Relaxation rate of a birth–death process with stimulated and spontaneous emission

A count n = 0, 1, 2, … rises by one at rate b(n) = 0.25n(n − 1) + 6(n + 1) (pairwise autocatalysis + stimulated and spontaneous emission) and falls by one at rate d(n) = 0.25n + 2n(n − 1) (decay + pairwise competition). Bound the generator's gap Δ, with no cut-off on n.

Bounds are rounded outwards (lower ones down, upper ones up), and the constant B in Hardy's inequality is rounded up. Percentages come from the printed bounds.

For any observable f, the differences f(n+1) − f(n) decay under a tridiagonal matrix whose row n is −d(n), a(n) = b(n) + d(n+1), −b(n+1). Constants drop out, so its lowest level is Δ. A positive trial vector with successive ratios v(n) gives Chen's Barta-type bound Δ ≥ inf κ(n), κ = a(n) − d(n)/v(n−1) − b(n+1)v(n).
With v = 1, κ = 3.5n − 5.75, and runs −5.75, −2.25, 1.25, 4.75, 8.25, 11.75, …. Its least value is at n = 0, and gives no bound.

From π(n+1)/π(n) = b(n)/d(n+1), the equilibrium π runs 0.0022, 0.0523, 0.1395, 0.2024, 0.2065, 0.1652, 0.1101, 0.0636, 0.0326, 0.0152, 0.0065, 0.0026, …, with median 4. Hardy's inequality gives Δ ≥ 1/(4B), where B is the largest product of a tail's probability and the resistance Σ1/(πb) between it and the median. From the unrounded π, the largest on each side are 0.00218 × 78.6 for n ≤ 0 and 0.232 × 0.294 for n ≥ 6. So Δ ≥ 1/(4 × 0.172) ≥ 1.45.

To force κ ≥ x, take p(n) = b(n+1)v(n) from the pivots p(n) = a(n) − x − b(n)d(n)/p(n−1):
n | b | d | a | p at x = 5.5, rounded down | at 5.6, up
0 | 6 | 0 | 6.25 | 0.75 | 0.65
1 | 12 | 0.25 | 16.5 | 7 | 6.29
2 | 18.5 | 4.5 | 31.25 | 13.8 | 12.5
3 | 25.5 | 12.75 | 50.5 | 21.4 | 18.9
4 | 33 | 25 | 74.25 | 30.1 | 25
5 | 41 | 41.25 | 102.5 | 40.8 | 29.3
6 | 49.5 | 61.5 | 135.25 | 55.1 | 25.8
7 | 58.5 | 85.75 | 172.5 | 75.9 | −27.5
8 | 68 | 114 | 214.25 | – | –
As p(7) ≥ b(8), continue with v = 1. Then κ(8 + j) − 5.5 ≥ 3.5j + 16.75 ≥ 0, so Δ ≥ 5.5. The pivot −27.5 shows that a finite block has a level at or below 5.6, so Δ ≤ 5.6.

The same two tests, with x optimized:
pivots kept | tail v | Δ ≥ | Δ ≤ | width over the best upper bound | seconds
2 | 1 | none | 5.97 | – | 0.03
4 | 1 | 2.75 | 5.77 | 54% | 0.02
6 | 1 | 5.27 | 5.652 | 6.9% | 0.02
9 | 1 | 5.5515 | 5.574 | 0.40% | 0.02
11 | 1 | 5.55898 | 5.5623 | 0.060% | 0.03
13 | 1 | 5.55978 | 5.56018 | 0.0072% | 0.03
15 | 1 | 5.55986 | 5.55991 | <0.001% | 0.03

So 5.55986 ≤ Δ ≤ 5.55991, a width of under 0.001% of the upper bound. Hardy reaches 26% of that bound. The test function n has ⟨b⟩/Var n ≈ 35.54/3.769, about 1.70 times that bound (uncertified).